The best order of 9 unequal ions in a quartic well

9 classical particles move on the x axis: 6 of kind A (charge q = 2, trap energy 0.5x⁴) and 3 of kind B (charge q = 9, trap energy 2.25x⁴). A pair at distance r adds qq′/r. Find the order in the ground state, and enclose its energy E₀.

Bounds, including the cost of other orders, are rounded outwards (lower ones down, upper ones up), and the closest rival's energy down and its slack up. Percentages come from the printed bounds.

In a fixed order each pair energy is convex in x′ − x, so it lies above its tangent at trial positions, a constant force qq′/r². The particles then decouple. With G the net force on one from the others, minimizing qx⁴/4 − Gx gives E ≥ E_trial − Σ [qx⁴/4 − Gx + ¾(G⁴/q)^(1/3)] for that whole order. Take AABAABABA at −2.692, −2.248, −1.538, −0.82, −0.394, 0.355, 1.108, 1.842, 2.629. For each later particle, a row gives the distance, the pair energy and the force on that particle.
A₁ | 0.444, 9.00901, 20.2906 | 1.154, 15.59792, 13.5164 | 1.872, 2.13675, 1.1414 | 2.298, 1.74064, 0.7575 | 3.047, 5.90745, 1.9388 | 3.8, 1.05263, 0.277 | 4.534, 3.97, 0.8756 | 5.321, 0.75174, 0.1413
A₂ | 0.71, 25.35211, 35.7072 | 1.428, 2.80112, 1.9616 | 1.854, 2.1575, 1.1637 | 2.603, 6.9151, 2.6566 | 3.356, 1.1919, 0.3552 | 4.09, 4.40098, 1.076 | 4.877, 0.82018, 0.1682
B₃ | 0.718, 25.06964, 34.9159 | 1.144, 15.73427, 13.7537 | 1.893, 42.78922, 22.6039 | 2.646, 6.80272, 2.5709 | 3.38, 23.9645, 7.0901 | 4.167, 4.31965, 1.0366
A₄ | 0.426, 9.38967, 22.0415 | 1.175, 15.31915, 13.0376 | 1.928, 2.07469, 1.0761 | 2.662, 6.76183, 2.5401 | 3.449, 1.15976, 0.3363
A₅ | 0.749, 24.03204, 32.0855 | 1.502, 2.66312, 1.773 | 2.236, 8.05009, 3.6002 | 3.023, 1.32319, 0.4377
B₆ | 0.753, 23.90438, 31.7455 | 1.487, 54.47209, 36.6322 | 2.274, 7.91557, 3.4809
A₇ | 0.734, 24.52316, 33.4103 | 1.521, 2.62985, 1.729
B₈ | 0.787, 22.87166, 29.0618
particle | G | qx³ | slack
A₁ | −38.9386 | −39.0171 | 7.1×10⁻⁵
A₂ | −22.7979 | −22.7206 | 9.9×10⁻⁵
B₃ | −32.7475 | −32.7425 | 2.0×10⁻⁷
A₄ | −1.0127 | −1.1027 | 0.0010
A₅ | −0.18 | −0.1223 | 0.0016
B₆ | 0.4638 | 0.4026 | 0.00053
A₇ | 2.6584 | 2.7205 | 0.00026
B₈ | 56.1627 | 56.2486 | 4.0×10⁻⁵
A₉ | 36.3918 | 36.3414 | 3.1×10⁻⁵
The rows' pair energies sum to 40.16614 + 43.63889 + 118.68 + 34.7051 + 36.06844 + 86.29204 + 27.15301 + 22.87166, and the trap adds 102.43223. The minimum for AABAABABA is therefore in [512.0038, 512.0076].

trial for AABAABABA | lower | upper | gap/E₀
equal spacing 0.7 from −3, matched to the equilibrium | 403 | 523 | 23%
equilibrium rounded to 0.1 | 479 | 513 | 6.6%
equilibrium rounded to 0.01 | 511.48 | 512.02 | 0.11%
equilibrium rounded to 0.001 | 512.0038 | 512.0076 | 0.00074%

The closest rival, AABABABAA, taken at −2.688, −2.243, −1.529, −0.776, 0, 0.776, 1.529, 2.243, 2.688, has the unbalanced forces 0.01, −0.043, 0.159, −0.079, 0, 0.079, −0.159, 0.043, −0.01, so it can't go below its energy less its slack, 512.147 − 0.003 = 512.144. Certifying all 44 orders (up to reflection) at their equilibria, in interval arithmetic, took 0.09 s. The table has the lowest 14 and the highest two.
rank | order | spacings | E, at least
1 | AABAABABA | 0.44, 0.71, 0.72, 0.43, 0.75, 0.75, 0.73, 0.79 | 512.0074
2 | AABABABAA | 0.44, 0.71, 0.75, 0.78, 0.78, 0.75, 0.71, 0.44 | 512.147
3 | AABABAABA | 0.44, 0.71, 0.75, 0.77, 0.74, 0.42, 0.71, 0.79 | 512.388
4 | AABAAABBA | 0.44, 0.71, 0.71, 0.41, 0.41, 0.74, 1.12, 0.79 | 512.489
5 | ABAABAABA | 0.78, 0.70, 0.41, 0.73, 0.73, 0.41, 0.70, 0.78 | 512.716
6 | ABAAABABA | 0.78, 0.69, 0.40, 0.40, 0.73, 0.75, 0.73, 0.78 | 512.746
7 | AABAABBAA | 0.44, 0.71, 0.72, 0.43, 0.76, 1.15, 0.72, 0.44 | 512.805
8 | AAABABABA | 0.42, 0.39, 0.69, 0.77, 0.79, 0.76, 0.74, 0.79 | 513.40
9 | AAABAABBA | 0.42, 0.39, 0.68, 0.73, 0.43, 0.76, 1.13, 0.79 | 513.45
10 | ABAAAABBA | 0.78, 0.69, 0.39, 0.39, 0.40, 0.73, 1.11, 0.79 | 513.45
11 | AABBAAABA | 0.44, 0.71, 1.14, 0.74, 0.41, 0.40, 0.70, 0.79 | 513.46
12 | AAABABBAA | 0.42, 0.40, 0.69, 0.77, 0.80, 1.16, 0.72, 0.45 | 514.28
13 | AAABBABAA | 0.42, 0.40, 0.69, 1.18, 0.79, 0.76, 0.72, 0.45 | 514.65
14 | AABAAABAB | 0.44, 0.71, 0.70, 0.40, 0.41, 0.73, 0.73, 0.72 | 514.66
43 | AAAAABBAB | 0.41, 0.37, 0.36, 0.37, 0.69, 1.19, 0.75, 0.73 | 521.18
44 | AAAAAABBB | 0.41, 0.37, 0.35, 0.36, 0.38, 0.70, 1.19, 1.12 | 523.02
The first equilibrium's energy is at most 512.0075. So 512.0074 ≤ E₀ ≤ 512.0075, and the ground state is AABAABABA. Any inequivalent order costs at least 0.13 more, about 0.025% of E₀.